From density inequalities to an energy bound: Ag³⁴⁺

Ag³⁴⁺ (aluminium-like silver) has 13 electrons and a fixed nucleus, with H = Σᵢ(−½∇ᵢ² − 47/rᵢ) + W (continuum, nonrelativistic, atomic units), where W sums 1/rᵢⱼ over 78 pairs. A state with density ρ has kinetic energy T ≥ K∫ρ^(5/3) with K = 2.235 (Lieb–Thirring, with Frank, Hundertmark, Jex and Nam's constant), and ⟨W⟩ ≥ D(ρ) − C∫ρ^(4/3) with C = 1.68 (Lieb–Oxford), where D is the Hartree energy. Use them to bound Ag³⁴⁺'s lowest energy E.

Bounds are rounded outwards (lower ones down, upper ones up). Gaps and percentages come from the printed numbers.

The Hartree–Fock determinant [Ne] 3s² 3p ²P° gives E ≤ −4265. It has T = 4265 against K∫ρ^(5/3) = 3095, and a repulsion 84 below its Hartree energy against the allowance C∫ρ^(4/3) = 177 (ρ spherically averaged). So Lieb–Thirring gives away 1170, or 27% of T, and Lieb–Oxford 93.

Without W, Lieb–Thirring gives E ≥ −1.471 × 47² × 13^(1/3) ≥ −7641, where the exact shells give −47²(2/2 + 8/8 + 3/18) ≥ −4787. To keep W, use D(ρ) ≥ ∫Vρ − D(σ), which drops D(ρ − σ) ≥ 0. Here σ is a sum of Gaussians of charges q and radii a, with the potential V = Σq erf(r/a)/r. Then E ≥ 13μ − D(σ) + ∫min[Kρ^(5/3) − Cρ^(4/3) − (47/r − V + μ)ρ], minimized over ρ at each point. With (q, a) = (0.13, 0.0029), (0.85, 0.014), (2.8, 0.043), (9.1, 0.11) and μ = −120, E ≥ −7045. That is still 2258 below the bare shells.

Instead, apply Lieb–Thirring only to a share ε of T, just to tame the concave term, and keep the rest exact. As f(ρ) = εKρ^(5/3) − Cρ^(4/3) ≥ −C²ρ/(4εK), that costs about εT + 13C²/(4εK) = 4265ε + 4.10/ε, which suggests ε ≈ 0.031. The full bound is best at ε = 0.03, which leaves 13 electrons in h = −0.485∇² − 47/r + V − C²/(0.12K), a shift of about 10.5. Then (q, a) = (1.4, 0.019), (7.2, 0.089), (4.4, 0.25) gives D(σ) ≤ 591.84 (the unrounded sum of self-energies near 41.2, 232, 30.9 and cross terms near 125, 27.7, 135) and, per electron, the lower bounds 1s² −993.71, 2s² −207.33, 2p⁶ −198.49, 3s² −88.78, 3p −85.78, so E ≥ −3856.36 − 591.84 ≥ −4449.

A better line under f is a tangent to its convex envelope g, taken at the local value of σ: f(ρ) ≥ g(σ) + g′(σ)(ρ − σ). For ε = 0.039, g = f above ρ = (C/(2εK))³ = 895, where the determinant has about 3.5 electrons. Now h = −0.4805∇² − 47/r + V + g′(σ), with (q, a) = (0.19, 0.01), (1.3, 0.023), (7.1, 0.09), (4.4, 0.25). The tables give its terms at a few radii (adding V's parts as rounded), and then its filled levels beside the unscreened ones.

r | σ | V | g′(σ)
0.02 | 11300 | 9 + 51 + 88 + 20 = 168 | 22.9
0.05 | 1500 | 4 + 26 + 81 + 20 = 131 | −6.61
0.1 | 552 | 1.9 + 13.0 + 62.8 + 18.8 = 96.5 | −8.09
0.2 | 39.2 | 0.9 + 6.5 + 35.4 + 16.3 = 59.1 | −8.09
0.5 | 0.926 | 0.4 + 2.6 + 14.2 + 8.8 = 26.0 | −8.09

subshell | electrons | −47²/(1.922n²) | determinant's orbital energy | level ≥
1s | 2 | −1149 | −985 | −977.36
2s | 2 | −287 | −202 | −205.19
2p | 6 | −287 | −193 | −197.79
3s | 2 | −128 | −79.6 | −86.72
3p | 1 | −128 | −77.1 | −84.04

With D(σ) ≤ 587.29 (the unrounded sum of self-energies near 1.44, 29.3, 223, 30.9 and cross terms near 11.1, 16.8, 3.77, 112, 25.7, 133) and ∫[σg′(σ) − g(σ)] ≤ 31.57, E ≥ −3809.32 − 587.29 − 31.57 ≥ −4429. Other shares, with σ refitted, give:

ε | constant shift: E ≥ | tangent: E ≥ | gain
0.01 | −4635 | −4635 | none
0.02 | −4473 | −4470 | 3
0.08 | −4597 | −4462 | 135
0.2 | −5249 | −4617 | 632

Evaluating each step in the determinant splits the gap (uncertified):

step | constant, ε = 0.03 | tangent, ε = 0.039
Lieb–Oxford | 93.0 | 93.0
Lieb–Thirring on εT | 35.1 | 45.6
replacing f by a line | 53.0 | 22.9
D(ρ − σ) | 0.3 | 0.1
the rest (orbital relaxation, mesh and rounding) | 2.6 | 2.4

The pointwise, constant and tangent bounds miss the determinant by 65%, 4.3% and 3.8% of its energy. In the last, Lieb–Oxford causes 57% of the gap. The bound −4429 closes 69% of the bare shells' gap. Onsager's smearing, which needs no share of T, gives the best bound, E ≥ −4339. The pointwise, constant and tangent bounds took 0.5, 0.6 and 3 seconds, but the constant one started from the σ of Onsager's bound, which took 2.